Two strictly correlated electrons in a Gaussian cloud with a dome-shaped core

In continuous three-dimensional space, two electrons have a density ρ that is the sum of a part ∝ √(1 − r²/4) for r < 2, holding 1, and a part ∝ exp(−r²/25), holding 1. Pairs at distance d repel with w = 1/d. V is the least mean repulsion of any plan, a joint distribution of the two positions with density ρ.

Bounds on the repulsion are rounded outwards (lower ones down, upper ones up). Gaps come from the printed numbers.

The distance is at most r₁ + r₂, with equality on opposite sides of the centre. Its mean is therefore at most ∫rρ ≈ 1·1.358 + 1·5.642 = 7.000, and as w is falling and convex, V ≥ w(∫rρ) ≥ 0.142. Placing the second electron at −r₁ gives V ≤ ∫ρ/(4r) ≤ 0.269. Convexity also makes it best to match small radii with large ones, since swapping partners brings two distances closer together whenever one pair has both larger radii. With N(r) the mean number within r, the optimal plan has N(r₁) = t and N(r₂) = 2 − t, for t uniform in (0, 1). The two radii meet at r = 1.92.

To bound its energy, cut t into K equal slices. Since w is convex, a pair's mean repulsion in a slice is at least w at its mean distance (Jensen), and at most the chord of w there, drawn across all distances that the positions' ranges allow (w at the least, if they are unbounded). For K = 5, with the chords from unrounded radii:
t | inner radius | outer radius | mean distance | repulsion ≥ | ≤
0 to 0.2 | 0 to 0.998 | 7.62 to ∞ | 0.7411 + 9.199 | 0.1006 | 0.1313
0.2 to 0.4 | 0.998 to 1.28 | 6.07 to 7.62 | 1.15 + 6.79 | 0.1259 | 0.1276
0.4 to 0.6 | 1.28 to 1.50 | 4.83 to 6.07 | 1.395 + 5.443 | 0.1462 | 0.1480
0.6 to 0.8 | 1.50 to 1.70 | 3.54 to 4.83 | 1.60 + 4.21 | 0.1721 | 0.1751
0.8 to 1 | 1.70 to 1.92 | 1.92 to 3.54 | 1.802 + 2.669 | 0.2236 | 0.2333

Averaging over the slices, with the last upper bound standing for V in gap/V:
K | V ≥ | V ≤ | gap/V | time
1 | 0.142 | 0.522 | 246% | <0.01 s
2 | 0.150 | 0.200 | 32% | <0.01 s
5 | 0.15368 | 0.16306 | 6.1% | 0.01 s
20 | 0.15460 | 0.15560 | 0.65% | 0.04 s
100 | 0.154678 | 0.154775 | 0.063% | 0.2 s
500 | 0.1546836 | 0.1546952 | 0.0075% | 0.7 s

The dual certificate is the Kantorovich potential u, with u′(r) = w′(r + f), where f is the partner's radius, and u(∞) = 0. Then u(r₁) + u(r₂) − w(d) is greatest on the plan, where it equals 0.330, so V = ∫ρu − 0.330. Uncertified values:
r | N(r) | f | w(r + f) | u(r) | u(f)
0.36 | 0.010 | 11.9 | 0.082 | 0.328 | 0.083
0.62 | 0.051 | 9.87 | 0.095 | 0.326 | 0.099
0.9 | 0.149 | 8.16 | 0.110 | 0.323 | 0.117
1.2 | 0.334 | 6.52 | 0.130 | 0.319 | 0.141
1.3 | 0.414 | 5.975 | 0.137 | 0.317 | 0.150
1.5 | 0.599 | 4.84 | 0.158 | 0.313 | 0.175
1.6 | 0.699 | 4.22 | 0.172 | 0.310 | 0.192
1.8 | 0.900 | 2.70 | 0.222 | 0.303 | 0.250
2.1 | 1.050 | 1.85 | 0.253 | 0.283 | 0.300
4.2 | 1.297 | 1.60 | 0.172 | 0.192 | 0.310
6.1 | 1.605 | 1.28 | 0.136 | 0.148 | 0.318
8.2 | 1.854 | 0.893 | 0.110 | 0.117 | 0.323